Second-order bounds on the spatial extent of diphosphorus

Diphosphorus, P₂, has a bond of 1.89 Å along z. Ĥ is the Coulomb Hamiltonian of 10 electrons (20 more are frozen) in 8 orbitals: 4σg² 4σu² 5σg² 2πu⁴ of Hartree–Fock (RHF) in cc-pVTZ, and the 3 virtual combinations closest to the STO-3G space. Its rounded integrals define a finite-basis problem, not the continuum one. Energies are in Eh, with totals counted from E(RHF) = −681.490 Eh. The Fock levels are 4σg −0.901, 4σu −0.605, 5σg −0.406, 2πu −0.370, 2πg 0.123 and 5σu 0.475. Percentages are uncertified weights of vectors in excitations i → a of the RHF determinant (only the largest are listed).

ψ is the lowest of 176 ¹Ag states (in D₂h), and A is the spatial extent, Σr² over the 10 active electrons, about the centre of nuclear charge (in a₀²). Operators are projected on these states. Enclose ⟨A⟩ in ψ with a width quadratic in the error of the trial states φ: configuration interaction truncated by excitation rank. A sharp floor under the second level may be used. Bounds are rounded outwards. Widths are taken from the printed bounds; other table entries, intermediate steps and diagnostics use unrounded values.

As exceptions, shares of the width and ratios quoted in the text come from the printed numbers. The bound s on the sine of φ's angle to ψ is rounded up.

The one-electron matrix of A has the rounded eigenvalues 2.96, 4.38, 7.67 (×2), 8.21 (×2), 12.09, 12.76. Filling the unrounded ones from either end with 5 pairs gives A₋ = 61.7 ≤ A ≤ A₊ = 97.9. The second ¹Ag level (96% 2πu² → 2πg²), rounded down, is β = 0.296. A verified Cholesky factorization of Ĥ − β plus a rank-one term proves that only ψ lies below it (this step needs the whole matrix, and is not timed below). Let E and a be the means in φ, r = (Ĥ − E)φ, σ = ‖r‖ and f = (A − a)φ. By Temple and Eckart, the sine of φ's angle to ψ is at most s = σ/√(σ² + (β − E)²).

For x ⊥ φ, subtracting [Ĥ, |x⟩⟨φ| − |φ⟩⟨x|] from A leaves ⟨A⟩ unchanged since ψ is an eigenstate (the hypervirial theorem). In φ, the mean becomes a′ = a − 2⟨r, x⟩ and the spread ρ = ‖f − Kx‖, where K is Ĥ − E projected off φ. Splitting ψ along and across φ then puts ⟨A⟩ between a′ ∓ 2sρ + s²(A∓ − a′ ∓ 2σ‖x‖), and solving Kx ≈ f removes the term linear in s.

CISDTQ has E = −0.0867 and σ = 0.02069, so s = 0.02069/√(0.02069² + 0.3827²) ≈ 0.0540. It has a = 85.073, ‖f‖ = 4.429 and ⟨r, f⟩ = −0.000382. On f, K has mean 0.78476 and root mean square 0.79308, so the best multiple is x = (0.78476/0.79308²) f = 1.25 f, with ρ = 4.429×√(1 − (0.78476/0.79308)²) ≈ 0.640. With x minimizing ρ among m vectors f, Kf, …:
m | ms | ρ | ‖x‖ | a′ | 2sρ | lower | upper
0 | – | 4.43 | 0 | 85.073 | 0.478 | 84.5 | 85.6
1 | 1 | 0.640 | 5.53 | 85.074 | 0.0691 | 84.93 | 85.19
2 | 3 | 0.247 | 5.71 | 85.070 | 0.0266 | 84.97 | 85.14
4 | 6 | 0.0489 | 5.75 | 85.071 | 0.00527 | 84.99 | 85.12
8 | 8 | 0.00324 | 5.76 | 85.071 | 0.000350 | 85.00 | 85.11
16 | 12 | 9.80×10⁻⁶ | 5.76 | 85.071 | 1.06×10⁻⁶ | 85.00 | 85.11

At m = 4 the bounds are 85.071 − 0.00527 − 0.00291×(23.37 + 0.24) and 85.071 + 0.00527 + 0.00291×(12.83 + 0.24). The two terms in ρ are then 8.1% of the width, against 87% at m = 0. The last x is 86% 4σu → 5σu and 4.7% 4σu 2πu² → 2πg² 5σu, and its largest contributions to a′ − a are −0.0014 (5σg² 2πu⁴ → 2πg⁴ 5σu²), 0.00097 (4σu 5σg 2πu³ → 2πg³ 5σu²) and −0.00057 (4σg 4σu 2πu³ → 2πg³ 5σu²).

Diagonalization gives 85.071, from which these errors are counted. Each row uses the first m within 15% of its best width, and the last column divides its width by 0.265, the distance from RHF's 85.336 to the uncertified true 85.071 (A₋ or A₊ marks a bound no better than that):
φ | dimension | σ | s | error of a | of the last a′ | width at m = 0 | m used | lower | upper | relative width
RHF | 1 | 0.319 | 0.733 | 0.26 | 0.11 | 32 | 2 | 69 | 95 | 98
CISD | 30 | 0.113 | 0.289 | 0.057 | 0.014 | 8.2 | 2 | 82.8 | 86.6 | 14
CISDT | 63 | 0.104 | 0.265 | 0.041 | 0.010 | 7.3 | 4 | 83.3 | 86.1 | 11
CISDTQ | 137 | 0.0207 | 0.0540 | 0.0023 | 0.00041 | 1.1 | 4 | 84.99 | 85.12 | 0.49
CISDTQ5 | 163 | 0.0151 | 0.0395 | 0.0013 | 0.00018 | 0.77 | 4 | 85.031 | 85.095 | 0.24

From CISD to CISDTQ5, s falls 7.3-fold, the plain width 11-fold and the corrected one 59-fold. The RHF value, 85.3359, is first excluded by CISDTQ, and CISDTQ5 proves that correlation in this space lowers ⟨A⟩ by 0.240 to 0.305 a₀². Of the uncertified shift, −0.265, changes of occupation (chiefly 4σu −0.013, 5σg −0.020, 2πu −0.132, 2πg +0.147 and 5σu +0.027) supply −0.196. The other −0.069 is off-diagonal, A_pq times the density matrix, with its largest terms from 4σu–5σu (2×3.09×(−0.0190) ≈ −0.12) and 4σg–5σg (2×3.71×0.00654 ≈ 0.049).

Changing P–P from 1.89 Å, with new orbitals, CISDTQ5 gives:
P–P | RHF | range | s | m | ρ | a′ | lower | upper
1.60 Å | 74.99 | [54.9, 86] | 0.015 | 8 | 0.0015 | 74.8680 | 74.8637 | 74.8704
2.20 Å | 97.71 | [70.7, 112.4] | 0.11 | 4 | 0.11 | 97.18 | 96.87 | 97.37
2.60 Å | 115.66 | [84.9, 133.5] | 0.27 | 4 | 0.35 | 114.6 | 112.2 | 116.2
3.00 Å | 136.06 | [101.9, 157.4] | 0.47 | 4 | 0.78 | 134 | 126 | 141

So ⟨A⟩ rises at each step from 1.60 Å to 3.00 Å.